The valence population of O in HAsO from energy bounds alone

HAsO lies in the yz plane, with z pointing from As to O and H on the +y side. It has As–H = 1.58 Å, As–O = 1.64 Å and ∠HAsO = 103°. Ĥ is the Coulomb Hamiltonian of 12 electrons (30 more are frozen) in 9 orbitals: 12a′² 13a′² 14a′² 15a′² 5a″² 16a′² of Hartree–Fock (RHF) in cc-pVDZ, and the 3 virtual combinations closest to the STO-3G space. Its rounded integrals define a finite-basis problem, not the continuum one. Energies are in mEh, with totals counted from E(RHF) = −2309.548 Eh. The Fock levels are 12a′ −1277 (78% on O), 13a′ −768 (62% on As), 14a′ −557 (54% on O), 15a′ −504 (71% on O), 5a″ −455 (69% on O), 16a′ −390 (43% on As), 6a″ 80 (69% on As), 17a′ 327 (57% on As) and 18a′ 412 (62% on As). Percentages are uncertified weights of orbitals on atoms and, below, of vectors in excitations i → a of the RHF determinant (only the largest are listed).

ψ is the lowest of 1316 ¹A′ states (in Cs), and A is the valence population of O, the number of electrons in its atomic orbitals. Operators are projected on these states. Atomic orbitals are the valence STO-3G functions, projected on the active orbitals and Löwdin-orthogonalized. Enclose ⟨A⟩ in ψ from the concavity of the lowest energy of Ĥ + λA, using a sharp floor under the second level and these trial states, found anew at each λ in fixed orbitals: configuration interaction truncated by excitation rank. Bounds are rounded outwards. Widths are taken from the printed bounds; other table entries, intermediate steps and diagnostics use unrounded values.

As exceptions, the worked example's bounds on ⟨A⟩, its δ, each λ* and ratios quoted in the text come from the printed numbers. The Ritz bound U is rounded up, and Temple's L down.

Shell by shell, RHF gives 2×0.7869 (12a′) + 2×0.2301 (13a′) + 2×0.5467 (14a′) + 2×0.7113 (15a′) + 2×0.6897 (5a″) + 2×0.3328 (16a′) ≈ 6.595. A's spectrum lies between A₋ = 2 and A₊ = 8. With ψ as a trial state, the lowest ¹A′ level of Ĥ + λ(A − 6.6) obeys E₀(λ) ≤ E₀(0) + λ(⟨A⟩ − 6.6). So ⟨A⟩ is enclosed by a Ritz bound U ≥ E₀(0) and Temple's L = E − σ²/(β − E) ≤ E₀(±λ), where E and σ are a trial state's mean energy and spread. β is the second level (at λ = 0, 70% 5a″ → 6a″) rounded down, and is proved by an untimed Cholesky factorization after lifting the lowest state. λ is in mEh.

CISDTQ (891 functions) has U = −102.82. At λ = 50, L = −110.408 − 29.667²/(178 + 110.408) ≈ −113.46, so ⟨A⟩ ≥ 6.6 + (−113.46 + 102.82)/50 ≈ 6.38. At λ = −50, L = −99.153 − 31.745²/(186 + 99.153) ≈ −102.69, so ⟨A⟩ ≤ 6.6 + (−102.82 + 102.69)/50 ≈ 6.60.
λ | E | σ | β | L | ⟨A⟩
−200 | −111.75 | 31.9 | 182 | −115.21 | ≤ 6.67
−100 | −99.41 | 32.2 | 186 | −103.06 | ≤ 6.61
−50 | −99.15 | 31.7 | 186 | −102.69 | ≤ 6.60
−20 | −100.89 | 31.2 | 185 | −104.31 | ≤ 6.68
−10 | −101.78 | 31.1 | 185 | −105.15 | ≤ 6.84
0 | −102.83 | 30.8 | 184 | −106.15 | –
10 | −104.03 | 30.6 | 183 | −107.30 | ≥ 6.15
20 | −105.39 | 30.4 | 182 | −108.61 | ≥ 6.31
50 | −110.41 | 29.7 | 178 | −113.46 | ≥ 6.38
100 | −121.86 | 28.5 | 164 | −124.70 | ≥ 6.38
200 | −156.25 | 27.5 | 110 | −159.09 | ≥ 6.31

Summed over excited states, the uncertified curvature −E₀″(0) is χ = 2×0.236²/287 (70% 5a″ → 6a″) + 2×0.277²/679 (20% 15a′ 5a″ → 6a″ 18a′) + 2×0.345²/696 (18% 15a′ → 18a′) + 2×0.252²/1260 (24% 12a′ → 18a′) + … ≈ 0.00156. If the uncertainty δ = U − L(0) = 3.33 and χ stayed constant, ±λ would give a width of 2δ/λ + χλ, which is least, 0.20, at λ* = √(6.66/0.00156) ≈ 65. Of the actual 0.22, rounding aside, about 57% comes from the errors of L, 37% from curvature and the rest from the error of U.

For each trial space, trying round λ in a range set by λ*, the excitation gap and A's spread, and with the width in units of 0.107, the distance from RHF's 6.595 to the uncertified true 6.488:
trial | dimension | ms each | δ | λ* | best λ tried | lower | upper | width
RHF | 1 | <0.1 | 730 | 970 | ±200 | A₋ | A₊ | 56
CISD | 106 | 2 | 67 | 290 | 200, −500 | 5.9 | 7.1 | 11
CISDT | 396 | 13 | 33 | 210 | ±200 | 6.08 | 6.74 | 6.2
CISDTQ | 891 | 130 | 3.3 | 65 | ±50 | 6.38 | 6.60 | 2.1
CISDTQ5 | 1216 | 360 | 0.44 | 24 | ±20 | 6.448 | 6.524 | 0.71

From CISDTQ to CISDTQ5, δ shrinks 7.5-fold and the width 2.9-fold. The RHF value, 6.5953, is first excluded by CISDTQ5, and that proves that correlation in this space lowers ⟨A⟩ by 0.071 to 0.148. The net charge on O, 6 − ⟨A⟩, lies in [−0.524, −0.448]. Of the uncertified shift, −0.107, changes of occupation (chiefly 5a″ −0.099, 16a′ −0.030, 6a″ +0.107, 17a′ +0.040 and 18a′ +0.042) supply −0.063. The other −0.044 is off-diagonal, A_pq times the density matrix, with its largest terms from 5a″–6a″ (2×0.463×(−0.0736) ≈ −0.068) and 15a′–18a′ (2×0.281×0.0290 ≈ 0.016).

Varying As–O, with new orbitals but λ kept near its best value above, CISDTQ5 gives:
As–O | RHF value | β − U | δ | λ | lower | upper
1.40 Å | 6.66 | 382 | 0.13 | ±10 | 6.551 | 6.593
1.64 Å | 6.6 | 287 | 0.44 | ±20 | 6.448 | 6.524
1.90 Å | 6.53 | 213 | 1.4 | ±50 | 6.32 | 6.47
2.20 Å | 6.39 | 158 | 5.1 | ±100 | 6.15 | 6.41
2.60 Å | 6.4 | 77 | 23 | ±100 | 5.79 | 6.39